A moment hierarchy for spins 2 on a cube

All 8 sites have spin s = 2. H = Σ J Sᵢ·Sⱼ over 12 bonds:
J = 1 on 1–2, 1–4, 1–6, 2–3, 2–7, 3–4, 3–8, 4–5, 5–6, 5–8, 6–7, 7–8
It has 390,625 states and 48 site symmetries. Enclose its ground-state energy E₀.

Bounds are rounded outwards (lower ones down, upper ones up). Gaps and percentages come from the printed bounds.

Luttinger–Tisza. The matrix J has det(x − J) = (x + 3)(x + 1)³(x − 1)³(x − 3). Its lowest eigenvalue is −3, so J + μ ⪰ 0 for μ = 3. Then H + ½Σ μSᵢ² is a sum of squares, and E₀ ≥ −½Σ μ s(s+1) = −½(8×3×6) ≥ −72.000. With s² instead, unentangled states have ⟨H⟩ ≥ −48.000.

Or split H into solvable pieces and their symmetry images, and add up the minima. S(A) sums the spins on the sites A:
  0.5 S₁·S(2,4,6) ≥ −0.5×2×(6 + 1) = −7 [8 images]
Pairs in several pieces get their full J: 2×0.5 = 1 on 1–2 (and pairs equivalent by symmetry). So E₀ ≥ −8×7 = −56. Luttinger–Tisza's optimum would make 0.5 S₁·S(2,4,6) ≈ −9.0, below its minimum.

From above, couple spins of sizes a and b to c (a ⊗ b → c), step by step. In a coupled state Sᵢ acts as gᵢS(A) (projection theorem), with g = 1 at first. Joining A to B adds the energy K times the product S(A)·S(B), where K = Σ J gᵢgⱼ over the bonds between them:
  Align S(1,3,7) to 6: g = 1/3.
  Align S(4,6,8) to 6: g = 1/3.
  S(4,6,8) with S₅, 6 ⊗ 2 → 4: product (20 − 42 − 6)/2 = −14, K = 3×1×(1/3) = 1, energy −14; g scales by (42 − 14)/20 = 7/5 and −2/5.
  S(1,3,7) with S(4,5,6,8), 6 ⊗ 4 → 2: product (6 − 42 − 20)/2 = −28, K = 6×1×(1/3)×(7/15) = 14/15, energy −392/15; g scales by (42 − 28)/6 = 7/3 and −4/3.
  S(1,3…8) with S₂, 2 ⊗ 2 → 0: product (0 − 6 − 6)/2 = −6, K = 3×1×(7/9) = 7/3, energy −14.
So E₀ ≤ −2×14 − 392/15 = −812/15, with S = 0.

Matrix-product states of spin 0 keeping 10, 30 and 85 multiplets (0.5 s) certify E₀ ≤ −55.011, −55.0958 and −55.0963. From below, minimize ⟨H⟩ over moments that obey ⟨O†O⟩ ≥ 0 for O in a growing span of operators, and two commutator conditions that any ground state meets. Quadratics are Sᵢ·Sⱼ, Sᵢ×Sⱼ and the symmetric traceless tensors SᵢᵃSⱼᵇ (also with i = j). Gaps are relative to the best trial energy, −55.0963:
  the identity and the 8 spins, which is Luttinger–Tisza with the best μ (3 moments, <0.1 s): E₀ ≥ −72.000, gap 31%
  + quadratics on the 12 bonds (17 moments, <0.1 s): E₀ ≥ −55.338, gap 0.44%
  + quadratics on 24 pairs within distance 2 (24 moments, <0.1 s): E₀ ≥ −55.164, gap 0.12%
  + quadratics on all 28 pairs (24 moments, <0.1 s): no gain at this precision
  + ⟨[H, Sᵢ·Sⱼ×Sₖ]⟩ = 0 (24 moments, <0.1 s): no gain at this precision
  + ⟨[O†, [H, O]]⟩ ≥ 0 (24 moments, 0.1 s): E₀ ≥ −55.126, gap 0.054%
  + Sᵢ(Sⱼ·Sₖ) and Sᵢ·Sⱼ×Sₖ on connected sites (93 moments, 0.2 s): E₀ ≥ −55.0972, gap 0.0016%
So −6.88715 ≤ E₀/8 ≤ −6.88703. Entanglement gains at least −48 + 55.0963 = 7.0963, and the enclosure's width, 0.0009, is 0.013% of that.

The quadratics gain 16.836 in reaching −55.164. That bound falls to −56.403 (7% of the gain lost) without Sᵢ·Sⱼ, falls to −65.725 (63% of the gain lost) without Sᵢ×Sⱼ and barely changes without the tensors.

Uncertified mean ⟨Sᵢ·Sⱼ⟩ in the last relaxation (trial state in brackets):
  distance 1: −4.59 (−4.59) on 12 pairs like 1–2
  distance 2: 3.88 (3.88) on 12 pairs like 1–3
  distance 3: −3.87 (−3.87) on 4 pairs like 1–8
The pieces' gap of 1.6% arises as the trial state's unrounded correlations give 0.5 S₁·S(2,4,6) ≈ −6.89 against −7.

With ⟨H⟩ at most the trial energy, quadratics and commutators certify that in any ground state ⟨Sᵢ·Sⱼ⟩, averaged over the 12 pairs like 1–3, is in [3.87, 3.89], out of [−6, 4]. Likewise S(S+1) ≤ 0.2, so the total spin is 0. As no loop is frustrated, Lieb–Mattis agrees.